5 + 6 unequal charges on the sphere S² with the Gaussian core exp(−3r²)

11 classical particles lie on the unit sphere in ℝ³: 5 of kind A with charge q = 1 and 6 of kind B with charge q = 2. A pair at chord distance r has the energy qq′ times exp(−3r²). Enclose the lowest total energy E₀.

Bounds are rounded outwards (lower ones down, upper ones up). Unless stated otherwise, gaps come from the printed bounds.

With t = x·y = 1 − r²/2, two unit charges have f(t) = exp(6t − 6). The zonal polynomials of S² are P₁ = t, P₂ = (3t² − 1)/2, P₃ = (5t³ − 3t)/2, P₄ = (35t⁴ − 30t² + 3)/8, … By the addition theorem, Σ_ij z_i z_j P_k(t_ij) ≥ 0 for any weights z.

First take z = q. Then any h = Σ c_k P_k ≤ f with c₁, c₂, … ≥ 0 gives E₀ ≥ [289c₀ − 29h(1)]/2, as Σq = 17 and Σq² = 29. That is the Delsarte–Yudin problem for M = 289/29 ≈ 9.966 equal particles. If their low multipoles vanished, a particle's partners would have Σ t^j = M⟨t^j⟩ − 1, with the uniform average ⟨t^j⟩, that is −1, 2.3218, −1, 0.9931, −1, … The best h of degree m touches f at the nodes t of their Gauss or Radau rule, with weights w, and proves 14.5 Σ w f. The table uses the unrounded t and w.
m | t (w) | f(t) | lower bound
1 | −0.112 (8.97) | 0.001269 | 0.16
2 | −1 (2.13), 0.166 (6.83) | 6.144×10⁻⁶, 0.006709 | 0.66
3 | −0.667 (3.98), 0.332 (4.99) | 4.523×10⁻⁵, 0.01818 | 1.316
4 | −1 (0.54), −0.561 (3.77), 0.356 (4.66) | 6.144×10⁻⁶, 8.536×10⁻⁵, 0.02101 | 1.423

A single h touches f at the same t for all pairs, whatever their charges. Instead give pairs of the kinds a and b their own h_ab = c_ab + Σ G_k[a, b] P_k ≤ f. If the matrices G_k are positive semidefinite, each multipole term T_k = ½ Σ_ij q_i q_j G_k[a_i, a_j] P_k(t_ij) is nonnegative, and E is a constant plus Σ_pairs qq′(f − h_ab) + Σ T_k. A certificate of degree 4, checked in interval arithmetic, is
h_AA = 0.053086 + 0.137 P₁ + 0.14416 P₂ + 0.09923 P₃ + 0.03899 P₄
h_AB = 0.041681 + 0.09994 P₁ + 0.09967 P₂ + 0.05989 P₃ + 0.01848 P₄
h_BB = 0.031503 + 0.07291 P₁ + 0.06892 P₂ + 0.03627 P₃ + 0.00876 P₄
The G_k pass an exact positivity test, with determinants 6.7×10⁻⁷, 1.4×10⁻⁶, 1.2×10⁻⁵, 4.2×10⁻⁸. The constant is qq′c_ab for each pair, less ½q² Σ_k G_k[a, a] for each particle:
E₀ ≥ 10 × 0.053086 + 60 × 0.041681 + 60 × 0.031503 − 2.5 × 0.41938 − 12 × 0.18686 = 1.63113.

Semidefinite programs give the best certificates. The middle columns are the dual optimum's nearest shell with at least 0.05 partners, as t (partners), and are uncertified.
degree | A around A | A around B | B around B | lower bound | seconds
1 | −0.044 (4) | −0.091 (5) | −0.139 (5) | 0.16 | 0.09
2 | 0.265 (3.58) | 0.195 (3.47) | 0.126 (4.06) | 0.69 | 0.1
4 | 0.551 (2.17) | 0.409 (2.11) | 0.297 (3) | 1.6320 | 0.2
5 | 0.548 (2.27) | 0.409 (2.04) | 0.299 (3.05) | 1.6321 | 0.2
9 | 0.548 (2.2) | 0.411 (2.07) | 0.301 (3) | 1.6375 | 0.5
16 | 0.548 (2.22) | 0.411 (2.05) | 0.301 (3.02) | 1.6382 | 0.8

The best of 800 numerical descents (point group C2) has its nearest pairs in these ranges (up to four in a row).
pairs | t (partners) | energy of all such pairs
A around A | 0.62 to 0.6 (1.6), 0.07 (0.8), −0.23 (0.4), −0.51 (0.8) | 0.40198
A around B | 0.48 to 0.36 (2), 0.04 (0.33), −0.38 to −0.47 (1.33), −0.57 to −0.61 (0.67) | 0.79343
B around B | 0.36 to 0.27 (2.33), 0.2 (0.67), −0.6 (0.67), −0.66 (0.33) | 0.52731
So 1.6382 ≤ E₀ ≤ 1.7228. Relative to the upper bound, the gap is 17% with a single h of degree 4, and with matrices 91% at degree 1, 60% at 2, 5.3% at 4, 5.3% at 5, 5.0% at 9 and 4.9% at 16.

From unrounded values, the last gap comes from f − h on AA pairs (38%), f − h on AB pairs (21%), f − h on BB pairs (9%), T₄ (6%) and other terms, each no larger (26% in all). In the degree-16 certificate, the top eigenvectors of G₁, G₂, …, times the charges, weight a B 1.45, 1.36, 1.19, 0.97 times as much as an A, against the charge ratio 2.